Ground state of a quantum graph with two independent loops and six Dirichlet ends

The wires are AB, AC, AD, CE, CF, DM, EH, FG, FK, HI, HJ, JK, JL, LM, AO, DO, EO, KO, LO, MO of length 1. On each, the Hamiltonian is −d²/dx². At an end marked O, ψ = 0. At the vertices A to M, ψ is continuous and its outgoing slopes add up to zero. Bound the lowest level λ₁.

Bounds are rounded outwards (lower ones down, upper ones up), and the tabulated energies are rounded up. Gaps come from the printed bounds.

The total length is 20, and cutting AB, FG or HI would isolate a part from O, so rearrangement onto an interval with one free end gives λ₁ ≥ π²/1600 ≥ 0.00616.

The torsion function w solves −w″ = 1. Its vertex values, named after the vertices, obey Σ(own − neighbour's)/ℓ = Σℓ/2, summed over a vertex's wires, of lengths ℓ:

4A − B − C − D = 2
−2A + 2B = 1
−2A + 6C − 2E − 2F = 3
−2A + 6D − 2M = 3
−2C + 6E − 2H = 3
−2C + 6F − 2G − 2K = 3
−2F + 2G = 1
−2E + 6H − 2I − 2J = 3
−2H + 2I = 1
−2H + 6J − 2K − 2L = 3
−2F − 2J + 6K = 3
−2J + 6L − 2M = 3
−2D − 2L + 6M = 3

So (A, B, C, D, E, F, G, H, I, J, K, L, M) = (844, 984, 1215, 617, 999, 1382, 1522, 1362, 1502, 1165, 989, 724, 587)/280.

wire | ℓ | w, with x from the first end | maximum | ∫w | ∫w²
AB | 1 | 211/70 + x − x²/2 | 123/35 at B | 3.3476 | 11.229
AC | 1 | 211/70 + 73x/40 − x²/2 | 4.339 at C | 3.7601 | 14.286
AD | 1 | 211/70 − 87x/280 − x²/2 | 3.014 at A | 2.6923 | 7.304
CE | 1 | 243/56 − 19x/70 − x²/2 | 4.339 at C | 4.0369 | 16.348
CF | 1 | 243/56 + 307x/280 − x²/2 | 4.936 at F | 4.7208 | 22.317
DM | 1 | 617/280 + 11x/28 − x²/2 | 2.281 at x = 11/28 | 67/30 | 4.990
EH | 1 | 999/280 + 503x/280 − x²/2 | 4.864 at H | 4.2994 | 18.626
FG | 1 | 691/140 + x − x²/2 | 5.436 at G | 5.2690 | 27.785
FK | 1 | 691/140 − 253x/280 − x²/2 | 4.936 at F | 4.3173 | 18.804
HI | 1 | 681/140 + x − x²/2 | 5.364 at I | 5.1976 | 27.037
HJ | 1 | 681/140 − 57x/280 − x²/2 | 4.864 at H | 4.5958 | 21.164
JK | 1 | 233/56 − 9x/70 − x²/2 | 4.161 at J | 3.9298 | 15.477
JL | 1 | 233/56 − 43x/40 − x²/2 | 4.161 at J | 3.4565 | 12.156
LM | 1 | 181/70 + 3x/280 − x²/2 | 2.586 at x = 3/280 | 2.4244 | 5.899
AO | 1 | 211/70 − 88x/35 − x²/2 | 3.014 at A | 1.5905 | 3.288
DO | 1 | 617/280 − 477x/280 − x²/2 | 2.204 at D | 1.1851 | 1.811
EO | 1 | 999/280 − 859x/280 − x²/2 | 3.568 at E | 1.8673 | 4.549
KO | 1 | 989/280 − 849x/280 − x²/2 | 3.532 at K | 1.8494 | 4.461
LO | 1 | 181/70 − 73x/35 − x²/2 | 2.586 at L | 1.3762 | 2.452
MO | 1 | 587/280 − 447x/280 − x²/2 | 2.096 at M | 1.1315 | 1.648

For a positive function, the least value of −w″/w is a lower bound (Barta), so λ₁ ≥ 1/max w ≥ 0.1839. As a trial state, w gives λ₁ ≤ ∫w/∫w² ≈ 63.281/241.63, at most 0.2619.

Grounding one more vertex (ψ = 0 there) gives a lowest level of at most λ₂. The new torsion function peaks at 4.752 for A, 5.133 for B, 3.824 for C, 5.085 for D, 4.036 for E, 4.125 for F, 4.716 for G, 4.215 for H, 4.796 for I, 3.958 for J, 3.978 for K, 4.911 for L and 5.170 for M. With C grounded it has A = 119/89, B = 327/178, D = 269/178, E = 1431/890, F = 938/445, G = 2321/890, H = 1479/445, I = 3403/890, J = 541/178, K = 986/445, L = 185/89, M = 151/89 and peaks at I, so Barta gives λ₂ ≥ 0.261.

The energy of w is 63.281/241.63 ≈ 0.2619, and its variance is 20/241.63 − 0.2619² ≈ 0.0142. Temple's inequality needs λ₂ above that energy, so 0.261 is of no use with w. Each further step solves −v″ = w and replaces w by v. The table gives its energy and variance, and Temple's bound both with λ₂ ≥ 0.261 and with λ₂ ≥ 0.593, which an exact count of levels proves.

step | upper | variance | lower, with 0.261 | with 0.593 | smaller gap/upper | time so far
1 | 0.2619 | 0.0142 | no bound | 0.2190 | 16% | <1 ms
2 | 0.25255 | 0.000502 | 0.1931 | 0.2510 | 0.61% | 3 ms
3 | 0.251773 | 4.62×10⁻⁵ | 0.24676 | 0.25163 | 0.057% | 6 ms
4 | 0.2516962 | 4.68×10⁻⁶ | 0.251193 | 0.251682 | 0.0056% | 9 ms